Choosing operators to bound an electron attachment energy: 8 electrons in 6 orbitals of methyl hydroperoxide with its O2–O3 bond stretched to 2.40 Å

Methyl hydroperoxide (CH₄O₂, SMILES COO, with its heavy atoms numbered from the left), with its O2–O3 bond stretched from 1.43 to 2.40 Å. Bond lengths in Å: C–H6 1.09. We keep 8 electrons in 6 atom-centred combinations of RHF/def2-SVP orbitals, and freeze the other 18. They are 1 = p(O2→O3), 2 = p(O3→O2), 3 = sp(O2), 4 = sp(C→H6), 5 = s(H6), 6 = pz(O3).

Let a_p and b_p remove an up and a down electron from orbital p, and E_pq = a_p†a_q + b_p†b_q. Then H = Σ h_pq E_pq + ½ Σ (pq|rs) (E_pq E_rs − δ_qr E_ps) is defined by these rounded integrals, with h_pq = h_qp and (pq|rs) = (qp|rs) = (rs|pq). Any others are set to zero. That can drop small repulsion integrals, apart from their mean field, which we add to h. With that and the rounding, this H is only a model of the active space. Energies are in millihartree.
h11 = −3236, h22 = −2982, h33 = −3660, h44 = −2395, h55 = −2002, h66 = −2926, h12 = 13, h13 = −86, h14 = 95, h15 = 1, h23 = −7, h24 = 12, h25 = −2, h34 = −6, h35 = −28, h45 = −418
(11|11) = 787, (11|22) = 258, (11|33) = 739, (11|44) = 332, (11|55) = 251, (11|66) = 231, (22|22) = 760, (22|33) = 238, (22|44) = 167, (22|55) = 131, (22|66) = 694, (33|33) = 886, (33|44) = 296, (33|55) = 233, (33|66) = 215, (44|44) = 807, (44|55) = 500, (44|66) = 156, (55|55) = 804, (55|66) = 125, (66|66) = 786
(12|12) = 4, (13|13) = 119, (14|14) = 3, (26|26) = 39, (34|34) = 2, (45|45) = 17
(11|12) = −17, (11|13) = 17, (11|14) = 6, (11|15) = −2, (11|24) = −5, (11|25) = 2, (11|34) = 3, (11|35) = 7, (11|45) = −3, (22|12) = −12, (22|13) = 33, (22|15) = 4, (22|23) = −9, (22|24) = −2, (22|25) = −4, (22|34) = 3, (22|35) = 2, (22|45) = −4, (33|12) = −18, (33|13) = −11, (33|14) = 11, (33|15) = −3, (33|24) = −4, (33|34) = 6, (33|35) = 8, (33|45) = −2, (44|12) = −2, (44|13) = −15, (44|14) = 7, (44|15) = −2, (44|23) = 2, (44|24) = 8, (44|34) = −15, (44|35) = −6, (44|45) = 7, (55|13) = −20, (55|23) = 2, (55|24) = 6, (55|25) = −5, (55|34) = −9, (55|35) = −13, (55|45) = 33, (66|12) = −13, (66|13) = 26, (66|15) = 3, (66|23) = −9, (66|24) = −2, (66|25) = −4, (66|34) = 2, (66|35) = 2, (66|45) = −4
(12|13) = 4, (13|14) = 2, (13|15) = 5, (13|23) = −5, (13|34) = 7, (13|45) = −3

Let E₁ be the lowest energy of this finite-basis H for 8 electrons with total spin 0 (sector 1), and E₂ that for 9 electrons with total spin 1/2 (sector 2), in the same orbitals. To bound E₂ − E₁ we need both energies from both sides. ⟨H⟩ is linear in the moments γ_pq = ⟨E_pq⟩ and Γ(pq|rs) = ⟨E_pq E_rs⟩ − δ_qr γ_ps, the spin-free one- and two-electron reduced density matrices (RDMs). As H is real, we can take the state to be real, with γ_pq = γ_qp and Γ(pq|rs) = Γ(rs|pq) = Γ(qp|sr). Minimizing ⟨H⟩ over all values of the moments that meet a chosen set of necessary conditions is a semidefinite program, and gives a lower bound (the variational 2-RDM method, or bootstrap).

Our operators are the excitations E_pq, the triplet excitations M_pq = √6 b_p†a_q, the singlet pairs S_pq = b_q a_p + b_p a_q, the triplet pairs T_pq = √6 a_q a_p, the hole pairs S† and T†, and c_p = √2 a_p and c†. The square roots only clear fractions. Averaging a state over all directions of its spin leaves γ and Γ unchanged, so we always do so, for trial states too. Then γ and Γ determine the averages of our operators' products. Normal ordering gives
⟨E_pq†E_rs⟩ = δ_pr γ_qs + Γ(qp|rs)
⟨M_pq†M_rs⟩ = 3δ_pr γ_qs − Γ(qp|rs) − 2Γ(qs|rp)
⟨S_pq†S_rs⟩ = Γ(pr|qs) + Γ(ps|qr)
⟨T_pq†T_rs⟩ = Γ(pr|qs) − Γ(ps|qr)

The N-representability conditions that we impose are:
- Sum rules, two for the number of electrons and one for the total spin: in sector 1, Σ γ_pp = 8, Σ_r Γ(pq|rr) = 7γ_pq and Σ_r Γ(pr|rq) = −2γ_pq, and in sector 2, Σ γ_pp = 9, Σ_r Γ(pq|rr) = 8γ_pq and Σ Γ(pq|qp) = −24.
- Box bounds: 0 ≤ γ_pp ≤ 2, 0 ≤ Γ(pp|qq) ≤ 4, and any other γ is within ±1 and Γ within ±2.
- ⟨A†A⟩ ≥ 0 for each single operator A above.
- The square O†O has ⟨O†O⟩ ≥ 0 for every real combination O of the operators in a chosen basis, so that their moment matrix ⟨A†B⟩ is positive semidefinite. It has a block for each type of operator, and the constant 1 counts as type E. Complete blocks give the P (S, T), Q (S†, T†) and G (E, M) conditions.

This H is small enough to diagonalize, so we do that first. To make a trial state for each sector, we take the main kets of its exact lowest state, and optimize and round their amplitudes. Each trial state, which we don't normalize, gives an upper bound. In its kets, pq creates the singlet pair a_p†b_q† + a_q†b_p†, pp creates a_p†b_p†, and a lone p creates a_p†.
ψ₁ = 50|12 33 45 66⟩ + 49|12 33 44 66⟩ + 37|12 33 55 66⟩ + 13|22 33 44 66⟩ + 13|22 33 45 66⟩ + 11|11 33 45 66⟩ + 10|11 24 33 66⟩ + 10|11 25 33 66⟩ + 10|11 33 44 66⟩ + 9|22 33 55 66⟩ + 8|11 33 55 66⟩ + 7|25 33 44 66⟩ − 5|24 33 55 66⟩ − 4|14 22 33 66⟩ − 4|15 22 33 66⟩ − 3|11 23 44 66⟩ − 3|11 23 45 66⟩ − 3|11 23 55 66⟩ − 3|14 25 33 66⟩ − 2|14 33 55 66⟩ + 2|15 33 44 66⟩ − |11 22 44 66⟩ − |11 22 45 66⟩ − |13 22 44 66⟩ − |13 22 45 66⟩
Its energy is U₁ ≈ −15086.191, and its correlation energy, counted from the determinant of its most occupied natural orbitals, is 171. The orbitals hold 1.01, 1.01, 2.00, 1.10, 0.88 and 2.00 electrons.

ψ₂ = 200|22 33 45 66 1⟩ + 186|22 33 44 66 1⟩ + 156|22 33 55 66 1⟩ − 154|11 33 45 66 2⟩ − 131|11 33 44 66 2⟩ − 126|11 33 55 66 2⟩ − 41|15 33 44 66 2⟩ + 36|11 22 33 66 5⟩ + 36|14 33 55 66 2⟩ + 33|11 22 33 66 4⟩ + 29|22 33 44 66 5⟩ − 22|22 33 55 66 4⟩ − 10|14 22 33 66 5⟩ + 9|11 22 45 66 3⟩ + 8|11 22 44 66 3⟩ + 6|11 22 55 66 3⟩ + 5|12 33 55 66 4⟩ − 5|33 44 55 66 2⟩ − 4|12 33 44 66 5⟩ − 3|11 22 44 66 5⟩ + 2|11 22 55 66 4⟩ − 2|22 34 55 66 1⟩
Its energy is U₂ ≈ −14964.970, and its correlation energy, counted from the determinant of its most occupied natural orbitals, is 15.4. The orbitals hold 1.35, 1.63, 2.00, 1.06, 0.96 and 2.00 electrons. We also solve each sector with complete blocks beforehand, and use those bounds and the exact energies to decide when to stop.

Each sector's gap is its U minus its lower bound, a gain is a rise of that bound, and the window on E₂ − E₁ is the sum of the two gaps. We use one basis for both sectors. We start from 36 operators, and add 11 by a quick search in sector 1 that, after each solve, takes the candidate with the highest estimated gain per operator. That gives this basis:
Complete blocks: S†, T†
Block E: E14, E15, E24, E25
Block S: S11, S12, S14, S15, S44, S45, S55
The bounds are then −15110.70 and −14974.44.

At each step we look for single operators or groups of up to three that would rule out either sector's minimizer, and shortlist them by cheap estimates that use the trial states. We try each candidate by solving both sectors again, and keep the one that narrows the window most per operator. Those that we show or work through are picked afterwards: the winner, the best for each sector alone, and a sample that favours the better ones. We give each with the lowest eigenvalue that its block would have at each sector's minimizer. It can gain only where that is negative. Choices are made before rounding, and ties or very near ties are broken arbitrarily. Gains, losses and computed bounds follow from the rounded gaps, so a very small gain or loss shows as zero. Moments, matrix entries, weights and other diagnostics are each rounded from unrounded values, so they can disagree in the last digits, or show as zero when small. Numbers are computed in floating point unless they are called proved. Proved bounds are rounded outwards, and their differences come from the printed numbers. By the minimizer we mean the optimal moments, taken near their analytic centre if they aren't unique.

The dual solution is a certificate: it writes ⟨H⟩ as the bound plus nonnegative terms, such as weighted squares. A term's slack is its value in ψ, so the slacks add up to the gap and show where the bound, or ψ, falls short. In a tight certificate, an operator's square can therefore have a large weight only if the operator nearly annihilates ψ. A certificate's split into squares isn't unique, so squares that we quote in different places can come from different splits.

Step 1. The gaps are 24.51 and 9.47. We try 25 candidates, and show 9.
Sector 2. Terms with most slack, taking at most one from each block: the square of T14† + 0.65 T15† − 0.28 T12† − 0.23 T25† + … with weight 55 has 2.0; the square of S14 − 0.79 S15 − 0.47 S55 + 0.46 S11 + … with weight 34 has 1.6.
Sector 2. The off-diagonal moments that lower the minimizer's energy most, relative to ψ₂, are γ14 = −0.214 (−0.192 in ψ₂; coefficient 190 in ⟨H⟩, counting every term with this moment), Γ(13|31) = −1.363 (−1.350 in ψ₂; coefficient 119 in ⟨H⟩), Γ(14|33) = −0.43 (−0.38 in ψ₂; coefficient 22 in ⟨H⟩) and Γ(13|22) = −0.061 (−0.053 in ψ₂; coefficient 66 in ⟨H⟩).
The minimizer in sector 2 has Γ(24|52) = −0.765 (−0.789 in ψ₂; coefficient 0 in ⟨H⟩) and Γ(24|42) = −0.887 (−0.865 in ψ₂; coefficient 0 in ⟨H⟩). For A = E24, B = E25 and C = E22,
⟨A†A⟩ = γ44 + Γ(24|42) = 0.175
⟨A†B⟩ = γ45 + Γ(24|52) = 0.193, ⟨B†B⟩ = γ55 + Γ(25|52) = 0.214
⟨A†C⟩ = γ24 + Γ(22|24) = −0.06, ⟨B†C⟩ = γ25 + Γ(22|25) = 0.25, ⟨C†C⟩ = γ22 + Γ(22|22) = 2.83
So O = A − B + 0.1C has ⟨O†O⟩ = −0.031, against 0.011 in ψ₂.
add | eigenvalue in sector 1 | in sector 2 | gain in sector 1 | in sector 2
1 | −0.035 | −0.015 | 3.56 | 1.46
E12 | −0.022 | −0.0021 | 1.88 | 0.04
E21 | −0.019 | −0.044 | 1.66 | 2.93
E22 | −0.052 | −0.017 | 2.93 | 1.65
E22, E44, E55 | −0.18 | −0.024 | 7.18 | 2.04
E31 | −0.00092 | −0.0081 | 0.02 | 0.39
E34 | −0.042 | −0.0057 | 0.46 | 0.03
S22 | −0.42 | −0.035 | 5.02 | 1.34
S24, S25 | −0.31 | −0.12 | 9.57 | 3.34
We keep S24 and S25. The operator S24 − 1.1 S25 takes an electron from the antibonding combination of sp(C→H6) and s(H6), φ4 − 1.1φ5 (where φ_p is orbital p), which holds only 0.03 electrons. So its square averages to only 0.054 in ψ₁, against 0.53 for S24 alone. The new certificate in sector 1 has S24 in the square of S14 − 0.89 S15 − 0.63 S25 + 0.56 S24 + …, with weight 19.

Step 2. The gaps are 14.94 and 6.13. We try 22 candidates, and show 8.
The minimizer in sector 1 has Γ(14|53) = −0.112 (−0.03 in ψ₁; coefficient 0 in ⟨H⟩), Γ(15|51) = −0.60 (−0.48 in ψ₁; coefficient 0 in ⟨H⟩), γ44 = 1.10, γ45 = 0.950, γ55 = 0.894, Γ(14|41) = −0.39, Γ(14|51) = −0.500, Γ(15|53) = −0.020 and Γ(35|53) = −0.882. For O = E35 − 0.8 E15 + 0.6 E14,
⟨O†O⟩ = [γ55 + Γ(35|53)] + 0.64[γ55 + Γ(15|51)] + 0.36[γ44 + Γ(14|41)] − 1.6Γ(15|53) + 1.2Γ(14|53) − 0.96[γ45 + Γ(14|51)] = 0.012 + 0.188 + 0.256 + 0.032 − 0.134 − 0.432 = −0.078, against 0.022 in ψ₁.
add | eigenvalue 1 | eigenvalue 2 | gain 1 | gain 2
E11, E54, E55 | −0.043 | −0.013 | 1.78 | 0.82
E12 | −0.0037 | −0.010 | 0.22 | 0.53
E31 | −0.00013 | −0.0021 | 0.00 | 0.05
E34 | −0.040 | −0.0056 | 2.11 | 0.02
E35 | −0.045 | −0.0057 | 2.44 | 0.03
M14, M15, M35 | −0.12 | 0.0025 | 2.98 | 0.00
S13, S34, S35 | −0.13 | −0.020 | 4.27 | 0.20
S34, S35 | −0.13 | −0.012 | 3.67 | 0.16
We keep E35, which moves an electron from s(H6) to sp(O2). Since E35 puts an electron into the nearly full sp(O2), it nearly annihilates ψ₁, and its square averages to only 0.0020 there. The new certificate in sector 1 has E35 in the square of E35 − 0.42 E15 + 0.36 E14 + 0.07 E25, with weight 98.

Step 3. The gaps are 12.50 and 6.10. We try 24 candidates, and show 9.
The minimizer in sector 1 has Γ(22|44) = 1.279 (1.12 in ψ₁), Γ(11|44) = 0.92 (1.09 in ψ₁), γ11 = 1.02, γ22 = 1.002, γ44 = 1.09, Γ(11|11) = 0.12, Γ(11|22) = 0.957, Γ(22|22) = 0.045 and Γ(44|44) = 0.49. For O = E22 − 0.6 E44 − 0.4 E11,
⟨O†O⟩ = [γ22 + Γ(22|22)] + 0.36[γ44 + Γ(44|44)] + 0.16[γ11 + Γ(11|11)] − 1.2Γ(22|44) − 0.8Γ(11|22) + 0.48Γ(11|44) = 1.047 + 0.569 + 0.182 − 1.535 − 0.766 + 0.442 = −0.061, against 0.25 in ψ₁.
add | eigenvalue 1 | eigenvalue 2 | gain 1 | gain 2
E11, E22, E44 | −0.10 | −0.013 | 1.76 | 1.22
E11, E45, E55 | −0.11 | −0.013 | 3.90 | 1.31
E12 | −0.0056 | −0.012 | 0.37 | 0.62
E21 | −0.0091 | −0.0084 | 0.28 | 0.40
E22 | −0.024 | −0.0063 | 0.71 | 0.28
E22, E44, E54 | −0.12 | −0.013 | 2.17 | 0.84
E34 | −0.017 | −0.00041 | 0.78 | 0.00
S13, S34, S35 | −0.074 | −0.018 | 2.03 | 0.19
S22 | −0.12 | −0.0014 | 0.97 | 0.06
We keep E11, E45 and E55. To see why E11 and E45 go together, note that E11|12 33 44 66⟩ = 0.5 E45|12 33 45 66⟩. These kets have amplitudes 49 and 50 in ψ₁, so they cancel in E11 − 0.49 E45. Its square averages to 0.50 in ψ₁, against 1.1 for E11 alone. The new certificate in sector 1 has E45 in the square of E11 − 0.61 E55 + 0.59 E35 − 0.48 E45 + …, with weight 27, and its cross terms with E45 supply 16 of the coefficient 66 of Γ(45|55) in ⟨H⟩.

Step 4. The gaps are 8.60 and 4.79. We try 22 candidates, and show 9.
Sector 2. Slack in each block or other part of the certificate, leaving out any that rounds to zero: E 1.55, S 0.52, S† 1.74, T† 0.98.
Sector 2. Terms with most slack: the square of E15 + 0.85 E24 − 0.77 E14 − 0.57 E25 + … with weight 47 has 1.4; the square of S14† − 0.8 S25† + 0.77 S15† − 0.45 S24† + … with weight 52 has 1.1.
The minimizer in sector 2 has Γ(44|55) = 0.648 (0.624 in ψ₂) and Γ(45|54) = 0.558 (0.535 in ψ₂; coefficient 17 in ⟨H⟩). For A = M45, B = M44 and C = M41,
⟨A†A⟩ = 3γ55 − 2Γ(44|55) − Γ(45|54) = 1.022
⟨A†B⟩ = 3γ45 − 3Γ(44|45) = 1.336, ⟨B†B⟩ = 3γ44 − 3Γ(44|44) = 1.793
⟨A†C⟩ = 3γ15 − Γ(14|45) − 2Γ(15|44) = 0.15, ⟨B†C⟩ = 3γ14 − 3Γ(14|44) = −0.26, ⟨C†C⟩ = 3γ11 − 2Γ(11|44) − Γ(14|41) = 1.96
So O = A − 0.8B − 0.2C has ⟨O†O⟩ = −0.033, against 0.010 in ψ₂.
add | eigenvalue 1 | eigenvalue 2 | gain 1 | gain 2
E21 | −0.022 | −0.0063 | 0.39 | 0.26
E31 | −0.013 | −0.00064 | 0.20 | 0.03
E32 | −0.0080 | −0.00025 | 0.08 | 0.01
E34 | −0.025 | −0.0011 | 0.94 | 0.06
E44 | −0.020 | −0.0013 | 0.57 | 0.05
E44, E54 | −0.035 | −0.017 | 1.60 | 2.84
E51 | −0.0023 | −0.0013 | 0.10 | 0.14
E54 | −0.018 | −0.0027 | 0.62 | 0.12
M41, M44, M45 | 0.0083 | −0.022 | 0.00 | 0.62
We keep E44 and E54. The operator E54 − 1.1 E55 takes an electron from the antibonding combination of sp(C→H6) and s(H6), φ4 − 1.1φ5, which holds only 0.05 electrons. So its square averages to only 0.084 in ψ₂, against 1.6 for E54 alone. The new certificate in sector 2 has E54 in the square of E55 + 0.86 E45 − 0.86 E44 − 0.75 E54 + …, with weight 142, and its cross terms with E54 supply −215 of the coefficient −836 of γ45 in ⟨H⟩.

Step 5. The gaps are 7.00 and 1.945. We try 27 candidates, and show 7.
Sector 2. Slack by part: E 0.28, S 0.74, S† 0.64, T† 0.29.
Sector 2. Off the diagonal, the energy is lowered most by γ14 = −0.199 (−0.192 in ψ₂; coefficient 190 in ⟨H⟩), Γ(14|33) = −0.399 (−0.383 in ψ₂; coefficient 22 in ⟨H⟩) and Γ(13|22) = −0.057 (−0.053 in ψ₂; coefficient 66 in ⟨H⟩).
The minimizer in sector 1 has Γ(13|22) = 0.01 (0.05 in ψ₁; coefficient 66 in ⟨H⟩) and Γ(12|23) = −0.16 (−0.11 in ψ₁; coefficient 0 in ⟨H⟩). For A = M32, B = M12 and C = M11,
⟨A†A⟩ = 3γ22 − 2Γ(22|33) − Γ(23|32) = 0
⟨A†B⟩ = −Γ(12|23) − 2Γ(13|22) = 0.14, ⟨B†B⟩ = 3γ22 − 2Γ(11|22) − Γ(12|21) = 0.23
⟨A†C⟩ = −Γ(11|23) − 2Γ(12|31) = 0.05, ⟨B†C⟩ = 3γ12 − 3Γ(11|12) = 0.69, ⟨C†C⟩ = 3γ11 − 3Γ(11|11) = 2.72
So O = A − 0.8B + 0.2C has ⟨O†O⟩ = −0.17, against 0.024 in ψ₁.
add | eigenvalue 1 | eigenvalue 2 | gain 1 | gain 2
E12, E13, E51 | −0.010 | −0.0033 | 0.27 | 0.176
E22, E31 | −0.056 | −0.0014 | 1.88 | 0.045
E31 | −0.026 | −0.0013 | 1.12 | 0.029
E33 | −0.00056 | −0.00062 | 0.02 | 0.032
E41 | −0.0038 | −0.00091 | 0.16 | 0.023
M11, M12, M32 | −0.10 | 0.0011 | 0.90 | 0.000
S35 | −0.0042 | −0.000025 | 0.22 | 0.002
We keep E31, which moves an electron from p(O2→O3) to sp(O2). Since E31 puts an electron into the nearly full sp(O2), it nearly annihilates ψ₁, and its square averages to only 0.0045 there. The new certificate in sector 1 has E31 in the square of E31 − 0.51 E55 + 0.33 E54 + 0.09 E11 + …, with weight 64, and its cross terms with E31 supply 12 of the coefficient 34 of Γ(11|13) in ⟨H⟩.

Step 6. The gaps are 5.88 and 1.916. We try 24 candidates, and show 10.
Sector 1. Terms with most slack: the square of S14 − S15 − 0.57 S25 + 0.56 S24 + … with weight 33 has 1.1; the square of S33† − 0.48 S13† − 0.29 S15† − 0.2 S44† + … with weight 119 has 1.1; the square of E31 − E55 + 0.58 E54 − 0.47 E45 + … with weight 41 has 0.7.
Sector 1. Off the diagonal, the energy is lowered most by γ14 = −0.195 (−0.178 in ψ₁; coefficient 190 in ⟨H⟩), Γ(13|13) = −0.014 (−0.004 in ψ₁; coefficient 119 in ⟨H⟩), Γ(12|33) = 0.904 (0.871 in ψ₁; coefficient −36 in ⟨H⟩) and γ13 = 0.060 (0.053 in ψ₁; coefficient −172 in ⟨H⟩).
The minimizer in sector 1 has Γ(12|22) = 0.256 (0.239 in ψ₁; coefficient −24 in ⟨H⟩), Γ(22|25) = 0.076 (0.053 in ψ₁; coefficient −8 in ⟨H⟩), Γ(22|22) = 0.059 (0.067 in ψ₁), Γ(11|22) = 0.97, Γ(12|21) = 0.86, Γ(12|25) = 0.26, Γ(15|22) = −0.05, Γ(22|55) = 0.88 and Γ(25|52) = −0.34. For O = S22 − 0.3 S12 − 0.2 S25,
⟨O†O⟩ = 2Γ(22|22) + 0.09[Γ(11|22) + Γ(12|21)] + 0.04[Γ(22|55) + Γ(25|52)] − 1.2Γ(12|22) − 0.8Γ(22|25) + 0.12[Γ(12|25) + Γ(15|22)] = 0.118 + 0.165 + 0.022 − 0.307 − 0.061 + 0.025 = −0.038, against 0.015 in ψ₁.
add | eigenvalue 1 | eigenvalue 2 | gain 1 | gain 2
1 | −0.0056 | −0.00060 | 0.79 | 0.020
E12 | −0.0090 | −0.0015 | 0.21 | 0.079
E12, E21, E22 | −0.035 | −0.0030 | 1.20 | 0.143
E12, E51 | −0.012 | −0.0033 | 0.40 | 0.148
E34, E51 | −0.0086 | −0.0030 | 0.55 | 0.061
E41 | −0.0048 | −0.00092 | 0.31 | 0.025
E53 | −0.00020 | −0.00010 | 0.01 | 0.023
E66 | −0.0081 | −0.00070 | 0.48 | 0.020
M41, M44, M45 | 0.021 | −0.0057 | 0.00 | 0.106
S22 | −0.057 | −0.0079 | 0.44 | 0.054
We keep the constant.

Step 7. The gaps are 5.09 and 1.896. We try 25 candidates, and show 9.
Sector 2. Terms with most slack: the square of S15 − 0.95 S45 − 0.81 S25 − 0.79 S14 + … with weight 18 has 0.61; the square of S15† + 0.94 S14† − 0.71 S24† − 0.67 S25† + … with weight 19 has 0.45.
The minimizer in sector 1 has Γ(22|25) = 0.070 (0.053 in ψ₁; coefficient −8 in ⟨H⟩). For A = S22, B = S25, C = S24 and D = S12,
⟨A†A⟩ = 2Γ(22|22) = 0.129
⟨A†B⟩ = 2Γ(22|25) = 0.140, ⟨B†B⟩ = Γ(22|55) + Γ(25|52) = 0.54
⟨A†C⟩ = 2Γ(22|24) = 0.042, ⟨B†C⟩ = Γ(22|45) + Γ(24|52) = 0.500, ⟨C†C⟩ = Γ(22|44) + Γ(24|42) = 0.52
⟨A†D⟩ = 2Γ(12|22) = 0.501, ⟨B†D⟩ = Γ(12|25) + Γ(15|22) = 0.21, ⟨C†D⟩ = Γ(12|24) + Γ(14|22) = −0.02, ⟨D†D⟩ = Γ(11|22) + Γ(12|21) = 1.84
So O = A − 0.5B + 0.4C − 0.2D has ⟨O†O⟩ = −0.041, against 0.0079 in ψ₁.
add | eigenvalue 1 | eigenvalue 2 | gain 1 | gain 2
E12 | −0.0081 | −0.00067 | 0.33 | 0.081
E12, E21, E22 | −0.022 | −0.0024 | 0.68 | 0.142
E12, E32 | −0.016 | −0.00067 | 0.57 | 0.089
E13 | −0.00040 | −0.00027 | 0.10 | 0.022
E34, E41 | −0.0030 | −0.0017 | 0.55 | 0.046
E41 | −0.0030 | −0.00067 | 0.47 | 0.028
E43 | −0.00015 | −0.00012 | 0.02 | 0.025
E52 | −0.00086 | −0.00014 | 0.15 | 0.029
S22 | −0.035 | −0.0079 | 0.30 | 0.053
We keep E41, which moves an electron from p(O2→O3) to sp(C→H6). The new certificate in sector 1 has E41 in the square of E55 + 0.95 E44 + 0.13 E41 − 1.96 + …, with weight 126.

Step 8. The gaps are 4.62 and 1.868. We try 23 candidates, and show 8.
The minimizer in sector 1 has Γ(22|25) = 0.071 (0.053 in ψ₁; coefficient −8 in ⟨H⟩). For A = S22, B = S25, C = S24 and D = S12,
⟨A†A⟩ = 2Γ(22|22) = 0.128
⟨A†B⟩ = 2Γ(22|25) = 0.141, ⟨B†B⟩ = Γ(22|55) + Γ(25|52) = 0.54
⟨A†C⟩ = 2Γ(22|24) = 0.037, ⟨B†C⟩ = Γ(22|45) + Γ(24|52) = 0.500, ⟨C†C⟩ = Γ(22|44) + Γ(24|42) = 0.52
⟨A†D⟩ = 2Γ(12|22) = 0.496, ⟨B†D⟩ = Γ(12|25) + Γ(15|22) = 0.21, ⟨C†D⟩ = Γ(12|24) + Γ(14|22) = −0.02, ⟨D†D⟩ = Γ(11|22) + Γ(12|21) = 1.85
So O = A − 0.5B + 0.4C − 0.2D has ⟨O†O⟩ = −0.044, against 0.0079 in ψ₁.
add | eigenvalue 1 | eigenvalue 2 | gain 1 | gain 2
E12 | −0.010 | −0.00094 | 0.26 | 0.123
E12, E22 | −0.017 | −0.0010 | 0.36 | 0.155
E12, E22, E42 | −0.017 | −0.0024 | 0.37 | 0.268
E21 | −0.0016 | −0.00087 | 0.05 | 0.089
E42 | −0.00056 | −0.00013 | 0.09 | 0.026
E43 | −0.00023 | −0.00012 | 0.05 | 0.032
E52 | −0.00049 | −0.00017 | 0.18 | 0.035
S22 | −0.039 | −0.0079 | 0.25 | 0.049
We keep E12, which moves an electron from p(O3→O2) to p(O2→O3).

Step 9. The gaps are 4.36 and 1.745. We try 24 candidates, and show 9.
The minimizer in sector 1 has Γ(22|25) = 0.068 (0.053 in ψ₁; coefficient −8 in ⟨H⟩). For A = S22, B = S25, C = S24 and D = S12,
⟨A†A⟩ = 2Γ(22|22) = 0.131
⟨A†B⟩ = 2Γ(22|25) = 0.136, ⟨B†B⟩ = Γ(22|55) + Γ(25|52) = 0.54
⟨A†C⟩ = 2Γ(22|24) = 0.040, ⟨B†C⟩ = Γ(22|45) + Γ(24|52) = 0.501, ⟨C†C⟩ = Γ(22|44) + Γ(24|42) = 0.52
⟨A†D⟩ = 2Γ(12|22) = 0.498, ⟨B†D⟩ = Γ(12|25) + Γ(15|22) = 0.20, ⟨C†D⟩ = Γ(12|24) + Γ(14|22) = −0.02, ⟨D†D⟩ = Γ(11|22) + Γ(12|21) = 1.85
So O = A − 0.5B + 0.4C − 0.2D has ⟨O†O⟩ = −0.037, against 0.0079 in ψ₁.
add | eigenvalue 1 | eigenvalue 2 | gain 1 | gain 2
E13 | −0.0031 | −0.00043 | 0.12 | 0.037
E21, E22, E42 | −0.014 | −0.0018 | 0.45 | 0.203
E22, E23, E42 | −0.0060 | −0.0018 | 0.26 | 0.169
E23, E42 | −0.0018 | −0.0012 | 0.14 | 0.163
E33 | −0.0014 | −0.00022 | 0.11 | 0.032
E34 | −0.0045 | −0.00070 | 0.08 | 0.016
M51, M54, M55 | 0.0015 | −0.0069 | 0.00 | 0.149
S22 | −0.031 | −0.0051 | 0.33 | 0.028
S35 | −0.0018 | −0.00027 | 0.12 | 0.016
We keep S22, which takes a singlet pair from p(O3→O2).

Step 10. The gaps are 4.03 and 1.717. We try 25 candidates, and show 6.
Sector 1. Terms with most slack: the square of S15 − 0.94 S14 − 0.59 S24 + 0.58 S25 + … with weight 32 has 1.0; the square of S33† − 0.37 S13† − 0.23 S15† − 0.2 S14† + … with weight 157 has 0.8; the square of T45† + 0.22 T12† − 0.19 T13† − 0.12 T15† + … with weight 121 has 0.23.
Sector 1. Off the diagonal, the energy is lowered most by γ14 = −0.189 (−0.178 in ψ₁; coefficient 190 in ⟨H⟩), Γ(13|13) = −0.013 (−0.004 in ψ₁; coefficient 119 in ⟨H⟩) and γ35 = 0.018 (0.006 in ψ₁; coefficient −56 in ⟨H⟩).
The minimizer in sector 1 has γ14 = −0.189 (−0.178 in ψ₁; coefficient 190 in ⟨H⟩) and Γ(16|64) = 0.192 (0.178 in ψ₁; coefficient 0 in ⟨H⟩). For A = M61 and B = M64,
⟨A†A⟩ = 3γ11 − 2Γ(11|66) − Γ(16|61) = 0
⟨A†B⟩ = 3γ14 − 2Γ(14|66) − Γ(16|64) = −0.013, ⟨B†B⟩ = 3γ44 − 2Γ(44|66) − Γ(46|64) = 0.004
So O = A + 0.9B has ⟨O†O⟩ = −0.020, against 0 in ψ₁.
add | eigenvalue 1 | eigenvalue 2 | gain 1 | gain 2
E21 | −0.0022 | −0.00050 | 0.05 | 0.046
E22 | −0.0016 | −0.000079 | 0.04 | 0.028
E23 | −0.0020 | −0.00052 | 0.14 | 0.051
E23, E42 | −0.0020 | −0.0012 | 0.15 | 0.156
E33 | −0.00062 | −0.00022 | 0.03 | 0.028
M61, M64 | −0.011 | 0 | 0.02 | 0.000
We keep E23, which moves an electron from sp(O2) to p(O3→O2).

Step 11. The gaps are 3.89 and 1.666. We try 25 candidates, and show 9.
Sector 1. Slack by part: E 0.45, S 1.27, S† 1.76, T† 0.41.
add | eigenvalue 1 | eigenvalue 2 | gain 1 | gain 2
E13 | −0.0012 | −0.00010 | 0.05 | 0.028
E21, E22, E42 | −0.0076 | −0.0018 | 0.26 | 0.169
E22, E42 | −0.0033 | −0.0014 | 0.06 | 0.111
E22, E52 | −0.0034 | −0.0011 | 0.08 | 0.076
E42 | −0.000036 | −0.00081 | 0.01 | 0.105
E53 | −0.00032 | −0.00011 | 0.07 | 0.028
S13 | −0.010 | −0.00017 | 0.14 | 0.001
S23 | −0.0026 | −0.000055 | 0.03 | 0.000
S34 | −0.00091 | −0.00026 | 0.07 | 0.016
We keep E21, E22 and E42.

Step 12. The gaps are 3.63 and 1.497. We try 22 candidates, and show 9.
add | eigenvalue 1 | eigenvalue 2 | gain 1 | gain 2
E13 | −0.0032 | −0.00012 | 0.42 | 0.025
E13, E52, E66 | −0.0057 | −0.00026 | 0.66 | 0.059
E13, E66 | −0.0051 | −0.00012 | 0.63 | 0.025
E33 | −0.0016 | 0 | 0.54 | 0.000
E43 | −0.00036 | −0.00014 | 0.06 | 0.026
E52 | −0.0032 | −0.00016 | 0.11 | 0.033
E53 | −0.00048 | −0.00013 | 0.09 | 0.026
S13 | −0.011 | −0.000001 | 0.14 | 0.000
S23 | −0.0018 | −0.000002 | 0.00 | 0.000
We keep E33, which counts the electrons in sp(O2).

Step 13. The gaps are 3.09 and 1.497. We try 20 candidates, and show 7.
The minimizer in sector 1 has Γ(55|66) = 1.775 (1.762 in ψ₁). For A = M61 and B = M65,
⟨A†A⟩ = 3γ11 − 2Γ(11|66) − Γ(16|61) = 0
⟨A†B⟩ = 3γ15 − 2Γ(15|66) − Γ(16|65) = −0.0017, ⟨B†B⟩ = 3γ55 − 2Γ(55|66) − Γ(56|65) = 0.0022
So O = A + 0.5B has ⟨O†O⟩ = −0.0012, against 0 in ψ₁.
add | eigenvalue 1 | eigenvalue 2 | gain 1 | gain 2
E13 | −0.00039 | −0.00012 | 0.09 | 0.025
E13, E52 | −0.0013 | −0.00026 | 0.12 | 0.059
E32 | −0.0016 | −0.00013 | 0.05 | 0.018
E52 | −0.0013 | −0.00016 | 0.03 | 0.033
M61, M65 | −0.00090 | 0 | 0.00 | 0.000
S13, S33, S34 | −0.0031 | −0.00027 | 0.06 | 0.017
S34 | −0.00056 | −0.00026 | 0.04 | 0.016
We keep E13, which moves an electron from sp(O2) to p(O2→O3).

Step 14. The gaps are 3.00 and 1.472. We try 18 candidates, and show 9.
The minimizer in sector 1 has Γ(45|55) = 0.4125 (0.4098 in ψ₁; coefficient 66 in ⟨H⟩) and Γ(45|45) = 0.383 (0.386 in ψ₁; coefficient 17 in ⟨H⟩). For A = S45, B = S55, C = S44 and D = S34,
⟨A†A⟩ = Γ(44|55) + Γ(45|54) = 1.14232
⟨A†B⟩ = 2Γ(45|55) = 0.82505, ⟨B†B⟩ = 2Γ(55|55) = 0.60082
⟨A†C⟩ = 2Γ(44|45) = 1.07113, ⟨B†C⟩ = 2Γ(45|45) = 0.76564, ⟨C†C⟩ = 2Γ(44|44) = 1.0195
⟨A†D⟩ = Γ(34|45) + Γ(35|44) = −0.0056, ⟨B†D⟩ = 2Γ(35|45) = 0.0277, ⟨C†D⟩ = 2Γ(34|44) = 0.006, ⟨D†D⟩ = Γ(33|44) + Γ(34|43) = 1.09
So O = A − 0.82B − 0.43C + 0.03D has ⟨O†O⟩ = −0.00038, against 0.0017 in ψ₁.
add | eigenvalue 1 | eigenvalue 2 | gain 1 | gain 2
E34 | −0.0019 | −0.00028 | 0.05 | 0.020
E43 | −0.00036 | −0.00015 | 0.08 | 0.027
E51 | −0.0012 | −0.00015 | 0.04 | 0.021
E52 | −0.0018 | −0.00017 | 0.03 | 0.034
E53 | −0.00032 | −0.00011 | 0.07 | 0.017
M16, M61 | −0.000064 | 0 | 0.00 | 0.000
M26, M61 | −0.0011 | 0 | 0.01 | 0.000
S34 | −0.00054 | −0.00011 | 0.04 | 0.008
T15, T45 | 0.0012 | −0.00025 | 0.00 | 0.000
We keep E43, which moves an electron from sp(O2) to sp(C→H6).

Step 15. The gaps are 2.922 and 1.445. We try 17 candidates, and show 9.
The minimizer in sector 2 has Γ(45|54) = 0.545 (0.535 in ψ₂; coefficient 17 in ⟨H⟩) and Γ(15|54) = 0.184 (0.177 in ψ₂; coefficient 0 in ⟨H⟩). For A = T45 and B = T15,
⟨A†A⟩ = Γ(44|55) − Γ(45|54) = 0.08341
⟨A†B⟩ = Γ(14|55) − Γ(15|54) = −0.4058, ⟨B†B⟩ = Γ(11|55) − Γ(15|51) = 1.966
So O = A + 0.21B has ⟨O†O⟩ = −0.00033, against 0.0083 in ψ₂.
add | eigenvalue 1 | eigenvalue 2 | gain 1 | gain 2
E32 | −0.0016 | −0.00014 | 0.033 | 0.019
E34 | −0.0024 | −0.00014 | 0.046 | 0.011
E51 | −0.0012 | −0.00020 | 0.049 | 0.038
E52 | −0.0018 | −0.00018 | 0.025 | 0.039
S23 | −0.00022 | −0.000002 | 0.002 | 0.000
S34 | −0.00037 | −0.00017 | 0.024 | 0.012
S35 | −0.00051 | −0.00015 | 0.031 | 0.010
T15, T25, T45 | 0.0007 | −0.0023 | 0.000 | 0.023
T15, T45 | 0.0011 | −0.00035 | 0.000 | 0.000
We keep E51, which moves an electron from p(O2→O3) to s(H6). The operator E51 + 1.1 E41 puts an electron into the bonding combination of s(H6) and sp(C→H6), φ5 + 1.1φ4, which already holds 1.96 electrons. So its square averages to only 0.080 in ψ₁, against 0.53 for E51 alone. The new certificate in sector 1 has E51 in the square of E31 + 0.68 E55 + 0.53 E44 + 0.33 E41 + 0.25 E51 + …, with weight 73.

Step 16. The gaps are 2.873 and 1.407. We try 18 candidates, and show 8.
The minimizer in sector 1 has γ14 = −0.194 (−0.178 in ψ₁; coefficient 190 in ⟨H⟩) and Γ(16|64) = 0.194 (0.178 in ψ₁; coefficient 0 in ⟨H⟩). For A = M61 and B = M64,
⟨A†A⟩ = 3γ11 − 2Γ(11|66) − Γ(16|61) = 0.00001
⟨A†B⟩ = 3γ14 − 2Γ(14|66) − Γ(16|64) = −0.00063, ⟨B†B⟩ = 3γ44 − 2Γ(44|66) − Γ(46|64) = 0.0024
So O = A + 0.2B has ⟨O†O⟩ = −0.00015, against 0 in ψ₁.
add | eigenvalue 1 | eigenvalue 2 | gain 1 | gain 2
E32 | −0.0016 | −0.00011 | 0.028 | 0.011
E52 | −0.0012 | −0.00034 | 0.016 | 0.042
E53 | −0.00013 | −0.000003 | 0.038 | 0.000
M61, M64 | −0.00015 | 0 | 0.000 | 0.000
S13 | −0.0028 | 0 | 0.021 | 0.000
S23 | −0.00038 | −0.000002 | 0.002 | 0.000
S35 | −0.00046 | −0.000073 | 0.022 | 0.005
T15, T24, T45 | 0.0007 | −0.0023 | 0.000 | 0.023
We keep E52, which moves an electron from p(O3→O2) to s(H6). The operator E52 + 1.1 E42 puts an electron into the bonding combination of s(H6) and sp(C→H6), φ5 + 1.1φ4, which already holds 1.97 electrons. So its square averages to only 0.055 in ψ₂, against 0.86 for E52 alone.

Step 17. The gaps are 2.857 and 1.365. We try 16 candidates, and show 8.
Sector 1. Slack by part: E 0.91, S 0.48, S† 0.89, T† 0.58.
Sector 1. Terms with most slack: the square of S15 − 0.96 S24 + 0.82 S25 − 0.64 S14 + … with weight 9.4 has 0.44; the square of S33† + 0.22 S11† + 0.17 S66† − 0.14 S24† + … with weight 130 has 0.42; the square of E31 − 0.52 E44 + 0.29 E45 + 0.6 + … with weight 211 has 0.39.
The minimizer in sector 2 has Γ(45|54) = 0.545 (0.535 in ψ₂; coefficient 17 in ⟨H⟩) and Γ(44|55) = 0.628 (0.624 in ψ₂). For A = M45, B = M44 and C = M41,
⟨A†A⟩ = 3γ55 − 2Γ(44|55) − Γ(45|54) = 1.068
⟨A†B⟩ = 3γ45 − 3Γ(44|45) = 1.3396, ⟨B†B⟩ = 3γ44 − 3Γ(44|44) = 1.762
⟨A†C⟩ = 3γ15 − Γ(14|45) − 2Γ(15|44) = 0.132, ⟨B†C⟩ = 3γ14 − 3Γ(14|44) = −0.260, ⟨C†C⟩ = 3γ11 − 2Γ(11|44) − Γ(14|41) = 1.88
So O = A − 0.8B − 0.2C has ⟨O†O⟩ = −0.0085, against 0.010 in ψ₂.
add | eigenvalue 1 | eigenvalue 2 | gain 1 | gain 2
E32 | −0.0017 | −0.000048 | 0.035 | 0.006
E53 | −0.00014 | −0.000003 | 0.044 | 0.000
M14, M45, M55 | 0.0066 | −0.0021 | 0.000 | 0.026
M41, M44, M45 | 0.0016 | −0.0056 | 0.000 | 0.109
M61, M65 | −0.00055 | 0 | 0.001 | 0.000
S13 | −0.0032 | 0 | 0.025 | 0.000
S23 | −0.00037 | 0 | 0.005 | 0.000
S34 | −0.00025 | −0.00012 | 0.012 | 0.008
We keep E53, which moves an electron from sp(O2) to s(H6). The operator E53 + 1.1 E43 puts an electron into the bonding combination of s(H6) and sp(C→H6), φ5 + 1.1φ4, which already holds 1.96 electrons. So its square averages to only 0.092 in ψ₁, against 1.1 for E53 alone.

Step 18. The gaps are 2.813 and 1.365. We try 15 candidates, and show 5.
The minimizer in sector 2 has Γ(45|54) = 0.545 (0.535 in ψ₂; coefficient 17 in ⟨H⟩) and Γ(44|55) = 0.628 (0.624 in ψ₂). For A = M45, B = M44 and C = M41,
⟨A†A⟩ = 3γ55 − 2Γ(44|55) − Γ(45|54) = 1.068
⟨A†B⟩ = 3γ45 − 3Γ(44|45) = 1.3396, ⟨B†B⟩ = 3γ44 − 3Γ(44|44) = 1.762
⟨A†C⟩ = 3γ15 − Γ(14|45) − 2Γ(15|44) = 0.132, ⟨B†C⟩ = 3γ14 − 3Γ(14|44) = −0.260, ⟨C†C⟩ = 3γ11 − 2Γ(11|44) − Γ(14|41) = 1.88
So O = A − 0.8B − 0.2C has ⟨O†O⟩ = −0.0085, against 0.010 in ψ₂.
add | eigenvalue 1 | eigenvalue 2 | gain 1 | gain 2
E32 | −0.0016 | −0.000049 | 0.024 | 0.006
M14, M45, M55 | 0.0066 | −0.0021 | 0.000 | 0.027
M41, M44, M45 | 0.0016 | −0.0056 | 0.000 | 0.110
M61, M64 | −0.000045 | 0 | 0.000 | 0.000
S34 | −0.00024 | −0.00011 | 0.011 | 0.009
We keep M41, M44 and M45.

With 26 operators added, the gaps are 2.813 and 1.255. We stop here to keep the program small. Complete blocks would leave 1.592 and 0.431. This is what each of the earlier choices is now worth:
operators | loss in sector 1 if removed | in sector 2
S24, S25 | 0.24 | 0.036
E35 | 0.045 | 0.013
E11, E45, E55 | 4.50 | 1.83
E44, E54 | 2.08 | 1.454
E31 | 0.87 | 0.058
1 | 0.59 | 0.000
E41 | 0.057 | 0.040
E12 | 0.78 | 0.182
S22 | 0.003 | 0.020
E23 | 0.158 | 0.045
E21, E22, E42 | 0.86 | 0.166
E33 | 0.131 | 0.000
E13 | 0.107 | 0.041
E43 | 0.054 | 0.017
E51 | 0.036 | 0.022
E52 | 0.022 | 0.076
E53 | 0.044 | 0.001

The sum-of-squares certificate for the conditions that we chose, rounded to rational numbers and verified in exact arithmetic, proves E₁ ≥ −15089.005. These are some of its main squares:
weight | operator | slack
380 | E55 + 0.4 E45 − 0.3 E54 − 1.61 + … | 0.16
250 | E11 + 0.49 E44 + 0.46 E33 − 2.33 + … | 0.12
180 | E44 − 0.46 E45 + 0.36 E54 − 0.92 + … | 0.12
71 | S45 − 0.7 S44 − 0.49 S55 − 0.08 S14 + … | 0.04

The sum-of-squares certificate for the conditions that we chose, rounded to rational numbers and verified in exact arithmetic, proves E₂ ≥ −14966.226. These are some of its main squares:
weight | operator | slack
139 | E44 − 0.84 E55 − 0.83 E45 + 0.7 E54 + … | 0.09
65 | S45 − 0.7 S44 − 0.5 S55 − 0.1 S15 + … | 0.14
30 | E12 − 0.95 E11 + 0.91 E22 − 0.93 + … | 0.11
23 | M45 − 0.79 M44 − 0.18 M41 | 0.20

With the trial states, we have proved −15089.005 ≤ E₁ ≤ −15086.191 and −14966.226 ≤ E₂ ≤ −14964.970, and so 119.965 ≤ E₂ − E₁ ≤ 124.035. In particular, sector 1 is the lower. This holds for this rounded H, and is not a bound for the real molecule. Our earlier diagonalization gave E₂ − E₁ ≈ 122.239.